Diffusion coefficient of a generalized exclusion process with up to 2 particles a site

Each site of an infinite chain holds 0 to 2 particles. Strings of adjacent sites change at these rates:
10 ⇌ 01: 1 both ways
11 ⇌ 02: 4 forward, 2 back
20 ⇌ 11: 2 forward, 4 back
21 ⇌ 12: 4 both ways
In equilibrium the sites are independent, and 0, 1, 2 have probabilities 9/14, 3/14, 1/7. Particles are conserved, so there is no gap: if nothing else is conserved, hydrodynamics predicts that a wave of small wave number k relaxes at the rate Dk². Bound the Green–Kubo coefficient D.

Bounds are rounded outwards (lower ones down, upper ones up). Percentages come from the printed bounds, and the one after “at least” is rounded down.

The density is 1/2, and the particle number's variance per site is χ = 15/28. By the Varadhan–Spohn formula, Dχ is the infimum of ΣPc(d + δG)². The sum is over the forward moves, of probability P, rate c and particle displacement d, and δG is the change in any weighted count G of local patterns. G = 0 gives Dχ ≤ (27/196) + (9/196)(4) + (9/98)(2) + (3/98)(4) = 123/196, so D ≤ 41/35.

Upper bounds. Let N count a pattern, with * for any site. Scaling one count optimally removes b²/A, where b = ΣPc·d·δG and A = ΣPc·δG². For G = N(12) − N(21), the flux Pc splits by (d, δG) as (1, −1): 270/2401, (1, 0): 1623/4802, (1, 1): 297/2401, (1, 2): 513/9604. The distinct gains from a pattern of up to 3 sites that contains no 0, alone or less its mirror image:
G | b | A | D ≤
N(12) | 81/1372 | 1791/9604 | 1.137
N(112) | 243/19208 | 0.09655 | 1.169
N(122) | 81/9604 | 0.03353 | 1.168
N(12) − N(21) | 81/686 | 1080/2401 | 1.114
N(112) − N(211) | 243/9604 | 0.1634 | 1.165
N(122) − N(221) | 81/4802 | 0.05577 | 1.162
Together, N(12) − N(21) and N(122) − N(221) have A = [[1080/2401,702/16807], [702/16807,6561/117649]] and b = (81/686, 81/4802). The weights −A⁻¹b = (−0.252, −0.114) remove b·A⁻¹b, and give D ≤ 1.113.

Lower bounds. Take other reversible rates a, of either sign, on the same moves, such that forward minus backward rates in a window equal h(window less its last site) − h(window less its first). Then ΣPa·δG = 0 for every G, and Cauchy–Schwarz gives Dχ ≥ (ΣPad)²/Σ(Pa²/c).
With each rule padded to 2 sites, take a = 2 for 10→01, 10 for 11→02, 5 for 20→11, 3 for 21→12. Then h = 2[1] + 5[2], where brackets test a pattern. So Dχ ≥ (9/7)²/(1143/392), and D ≥ 672/635.
With each rule padded to 4 sites, take a = 5 for 0100→0010, 5 for 0101→0011, 4 for 0102→0012, 5 for 1100→1010, 5 for 1101→1011, 4 for 1102→1012, 4 for 2100→2010, 4 for 2101→2011, 3 for 2102→2012, 22 for 0110→0020, 26 for 0111→0021, 28 for 0112→0022, 20 for 1110→1020, 24 for 1111→1021, 26 for 1112→1022, 18 for 2110→2020, 22 for 2111→2021, 24 for 2112→2022, 11 for 0200→0110, 10 for 0201→0111, 9 for 0202→0112, 13 for 1200→1110, 12 for 1201→1111, 11 for 1202→1112, 14 for 2200→2110, 13 for 2201→2111, 12 for 2202→2112, 9 for 0210→0120, 18 for 0211→0121, 10 for 0212→0122, 18 for 1210→1120, 27 for 1211→1121, 19 for 1212→1122, 10 for 2210→2120, 19 for 2211→2121, 11 for 2212→2122. Then h = 5[*1*] − [*12] + 11[*2*] + 2[*21] + 3[*22] + [1*2] − 6[111] − 10[112] + 2[12*] + 7[121] − 3[122] + [2*1] + 2[2*2] − [21*] − 10[211] − 2[212] + 3[22*] − 3[221] − 5[222]. So Dχ ≥ (615/196)²/(639375/38416), and D ≥ 1.104.

Optimizing over all patterns, or all such rates, within a window:
sites | independent choices of a | D ≥ | D ≤ | seconds
2 | 2 | 1.0585 | 1.1136 | <0.01
3 | 2 | 1.0585 | 1.1108 | 0.01
4 | 8 | 1.1050 | 1.11031 | 0.2
5 | 16 | 1.1056 | 1.11023 | 1
6 | 54 | 1.10941 | – | 0.6

So 1.10941 ≤ D ≤ 1.11023, a width of 0.074% of the upper bound. The uncorrelated estimate G = 0 is too high by at least 5.5%. With the same rates at other densities (a on 5 sites, G on 4):
density | bound from G = 0 | D ≥ | D ≤
31/758 | 1.007 | 1.002 | 1.003
13/92 | 1.039 | 1.019 | 1.021
5/4 | 1.546 | 1.434 | 1.458
39/22 | 2.256 | 2.199 | 2.211